Cutting an acyclic C₁₄H₁₆ hydrocarbon into fragments: lower bounds in the Hubbard model

The molecule is C₁₄H₁₆, with the SMILES C=CC=CC(=C)C(C=CC=C)=CC=C. Its 14 carbons, numbered in that order, have one π orbital each, and the 13 bonds are 1–2–3–4–5–6, 7–8–9–10–11, 12–13–14, 5–7 and 7–12. The Hamiltonian is H = −t Σ hᵢⱼ + U Σ nᵢ↑nᵢ↓, where hᵢⱼ = Σσ (c†ᵢσ cⱼσ + h.c.) hops along a bond. Here t = 1 and U = 4, so energies are in units of t.

We bound E₀, the lowest energy of this finite lattice model with 14 π electrons, using interacting pieces of at most six atoms.

Bounds are rounded outwards (lower ones down, upper ones up, after a tiny safety margin that can shift even round values). Gaps and percentages come from the printed numbers.

From above, the best determinant found, which breaks spin symmetry with |n↑ − n↓| up to 0.88, gives −6.072 and a matrix-product state of bond dimension 200 gives E₀ ≤ −7.618, with a hopping energy of −12.9. For a lower bound, put xᵢ = nᵢ − 1 and qᵢ = xᵢ²/2. Since Σxᵢ = 0, the on-site terms equal 4Σqᵢ. If H is cut into pieces, E₀ is at least the sum of their lowest eigenvalues, each taken over all electron numbers N and spins S (Anderson's bound).

Start with the bonds. Each term is shared equally among those of the 13 pieces that contain it. Like pieces share a row.

piece | how many | N, S | energy ≥
−h₁₂ + 4q₁ + 2q₂ | 3 | 2, 0 | −1.0001
−h₂₃ + 2(q₂ + q₃) | 5 | 2, 0 | −1.2361
−h₄₅ + 2q₄ + (4/3)q₅ | 3 | 2, 0 | −1.3334
−h₅₆ + (4/3)q₅ + 4q₆ | 1 | 2, 0 | −1.0704
−h₅₇ + (4/3)(q₅ + q₇) | 1 | 2, 0 | −1.4416

So E₀ ≥ −3×1.0001 − 5×1.2361 − 3×1.3334 − 1.0704 − 1.4416 = −15.6930. The pieces' ground states disagree: ⟨q₅⟩ is 0.111 in {5, 6} but 0.171 in {5, 7} (the trial state has 0.118). Moving a little of a term to the piece where it contributes the higher energy raises the sum.

The next table tunes the shares, then adds a free-electron piece that spans the whole graph (its minimum is −Σ|one-electron levels|), and then lets overlapping pieces trade terms Sᵢ·Sⱼ, xᵢxⱼ and longer hops that cancel in the sum. A piece that lies inside a larger one is dropped.

pieces | how many | atoms in each | equal | tuned | free piece | trades | gap/hopping energy | seconds
bonds | 13 | 2 | −15.693 | −15.530 | −12.909 | −12.909 | 41% | 2.4
stars (an atom and its neighbours) | 10 | 3–4 | −9.837 | −8.584 | −8.584 | −8.510 | 6.9% | 3.3
connected triples | 14 | 3 | −10.401 | −9.305 | −9.273 | −9.182 | 12% | 5.1
connected sets of four | 17 | 4 | −10.533 | −8.310 | −8.310 | −8.157 | 4.2% | 14
bonds with all their neighbours | 9 | 4–6 | −9.782 | −8.153 | −8.153 | −8.060 | 3.4% | 15

For the bonds with all their neighbours, the three steps remove 75%, 0% and 4% of the equal shares' gap.

Here is a whole certificate on the bonds with all their neighbours, with the shares from the column “tuned” rounded. A piece's slack is its mean in the trial state less its bound.

piece | copies | N, S | energy ≥ | slack
−(h₁₂ + h₂₃) − 0.42h₃₄ + 4(q₁ + q₂) + 3.65q₃ − 0.47q₄ | 1 | 4, 0 | −1.584 | 0.054
0.02(q₃ + q₄) | 1 | 2, 0 or 2, 1 | −0.001 | 0.005
−0.58h₃₄ − 0.98h₄₅ − 0.97h₅₆ − 0.52h₅₇ + 0.33q₃ + 4.45q₄ + 3.96q₅ + 3.87q₆ − 0.14q₇ | 1 | 5, 1/2 | −1.815 | 0.118
−0.02(h₄₅ + h₇,₁₂) − 0.03(h₅₆ + h₅₇) − 0.01h₇₈ + 0.14q₅ + 0.13(q₆ + q₇) + 0.01q₁₂ | 1 | 6, 0 | −0.064 | 0.007
−0.45h₅₇ − 0.99h₇₈ − 0.65h₇,₁₂ − 0.59h₈₉ − 0.1q₅ + 4.31q₇ + 4.44q₈ + 0.5q₉ + 0.91q₁₂ | 1 | 5, 1/2 | −1.597 | 0.233
0.01(q₇ + q₁₂) | 1 | 2, 0 or 2, 1 | −0.001 | 0.003
0.01(q₈ + q₉) | 1 | 2, 0 or 2, 1 | −0.001 | 0.003
−0.33h₇,₁₂ − (h₁₂,₁₃ + h₁₃,₁₄) − 0.31q₇ + 3.07q₁₂ + 4(q₁₃ + q₁₄) | 1 | 4, 0 | −1.520 | 0.070
−0.41h₈₉ − (h₉,₁₀ + h₁₀,₁₁) − 0.45q₈ + 3.49q₉ + 4(q₁₀ + q₁₁) | 1 | 4, 0 | −1.587 | 0.059

So E₀ ≥ −1.584 − 0.001 − 1.815 − 0.064 − 1.597 − 0.001 − 0.001 − 1.520 − 1.587 = −8.170. The slacks add up to 0.552, which is this certificate's gap, and 42% of that lies in the piece on {5, 7, 8, 9, 12}. The best entry in the table of all the cuts gives −8.060 ≤ E₀ ≤ −7.618.